First stop band of a dielectric stack of four layers

An infinite stack of period 1 has thicknesses d = 0.2, 0.3, 0.4 and 0.1 and permittivities ε = 2.25, 3, 16 and 6. Let ν be the period over the vacuum wavelength, and λ = (2πν)². At normal incidence −(p u′)′ = λ w u, with p = 1 and w = ε. Bound the edges ν₁ and ν₂ of the first gap.

Bounds are rounded outwards (lower ones down, upper ones up). Percentages come from the printed numbers, and those after “at least” are rounded down.

The edges are the two lowest antiperiodic eigenvalues λⱼ = 1/xⱼ, and by Hadamard's theorem the period's transfer matrix has (2 + tr T)/4 = Π(1 − λxⱼ). A layer with r = d/p, m = wd and φ² = λrm multiplies (u, pu′) by [[cos φ, r sin φ/φ], [−λm sin φ/φ, cos φ]]. The running product T is a power series with exact rational coefficients, shown here cut short and rounded:

through layer | r | m | T₁₁ | T₁₂ | T₂₁ | T₂₂
1 | 0.2 | 0.45 | 1 − 0.045λ + 0.0003375λ² | 0.2 − 0.003λ | −0.45λ + 0.00675λ² | 1 − 0.045λ + 0.0003375λ²
2 | 0.3 | 0.9 | 1 − 0.315λ + 0.01755λ² | 0.5 − 0.057λ | −1.35λ + 0.1485λ² | 1 − 0.36λ + 0.02025λ²
3 | 0.4 | 6.4 | 1 − 2.135λ + 0.98362λ² | 0.9 − 1.0117λ | −7.75λ + 6.6232λ² | 1 − 4.84λ + 2.4843λ²
4 | 0.1 | 0.6 | 1 − 2.94λ + 1.7179λ² | 1 − 1.5237λ | −8.35λ + 8.1427λ² | 1 − 5.41λ + 3.242λ²

The full, unrounded product has
(2 + tr T)/4 ≈ 1 − 2.0875 λ + 1.23997 λ² − 0.291931 λ³ + 0.0368519 λ⁴ − 0.00289841 λ⁵ + …

The xⱼ are the Green's operator's eigenvalues, all positive, and Newton's identities give its traces sₙ = Σ xⱼⁿ:
s₁ = Σr Σm/4 = 1×8.35/4 = 2.0875
s₂ ≈ 2.0875 s₁ − 1.23997 × 2 ≈ 1.87772
s₃ ≈ 2.0875 s₂ − 1.23997 s₁ + 0.291931 × 3 ≈ 2.20710
s₄ ≈ 2.0875 s₃ − 1.23997 s₂ + 0.291931 s₁ − 0.0368519 × 4 ≈ 2.74100
s₅ ≈ 2.0875 s₄ − 1.23997 s₃ + 0.291931 s₂ − 0.0368519 s₁ + 0.00289841 × 5 ≈ 3.47083

Since x₁ ≤ s₁, ν₁ ≥ 0.110 (Lyapunov, Krein). The ratio sₙ/sₙ₋₁ bounds x₁ from below, being a weighted mean of the xⱼ. Likewise the roots of (s₃ − xs₂)(s₅ − xs₄) = (s₄ − xs₃)² are Ritz values, and bound x₁ and x₂ from below. From these s₂ to s₅, x² − 1.6970x + 0.53491 ≈ 0, so x₁ ≥ 1.2786 and x₂ ≥ 0.418. Each leaves less of s₅ for the other: x₁⁵ + x₂⁵ ≤ s₅, with x₂ ≤ x₁, gives x₁ ≤ 1.2817 and x₂ ≤ 0.557. The exact traces confirm all four. Without rounding, in terms of ν = 1/(2π√x), and ending at other traces, against a true gap of about 0.091225 (uncertified, from the roots of 2 + tr T):

last trace | ν₁ | ν₂ | share of the gap proved
1 | ≥ 0.110 | ≥ 0.155 | none
2 | [0.135, 0.168] | ≥ 0.161 | none
3 | [0.1394, 0.1468] | ≥ 0.174 | 29.8%
4 | [0.1403, 0.1421] | [0.188, 0.354] | 50.3%
5 | [0.14058, 0.14075] | [0.213, 0.247] | 79.2%
6 | [0.140624, 0.140635] | [0.2273, 0.2341] | 95.0%
7 | [0.1406269, 0.1406276] | [0.2310, 0.2323] | 99.1%
8 | [0.1406270, 0.1406272] | [0.23171, 0.23192] | 99.8%
9 | [0.1406271, 0.1406272] | [0.231827, 0.231862] | 99.97%

Nine traces take 28 ms and forbid 0.1406272 < ν < 0.231827, a band 49% as wide as its central frequency. By their upper bounds, the two edges supply at least 61% and 22% of s₁, and 95% and 4.7% of s₃. The travel time is Σ√(rm) ≈ 0.300 + 0.520 + 1.60 + 0.245, so Bragg's condition gives ν ≈ 0.188, inside the gap.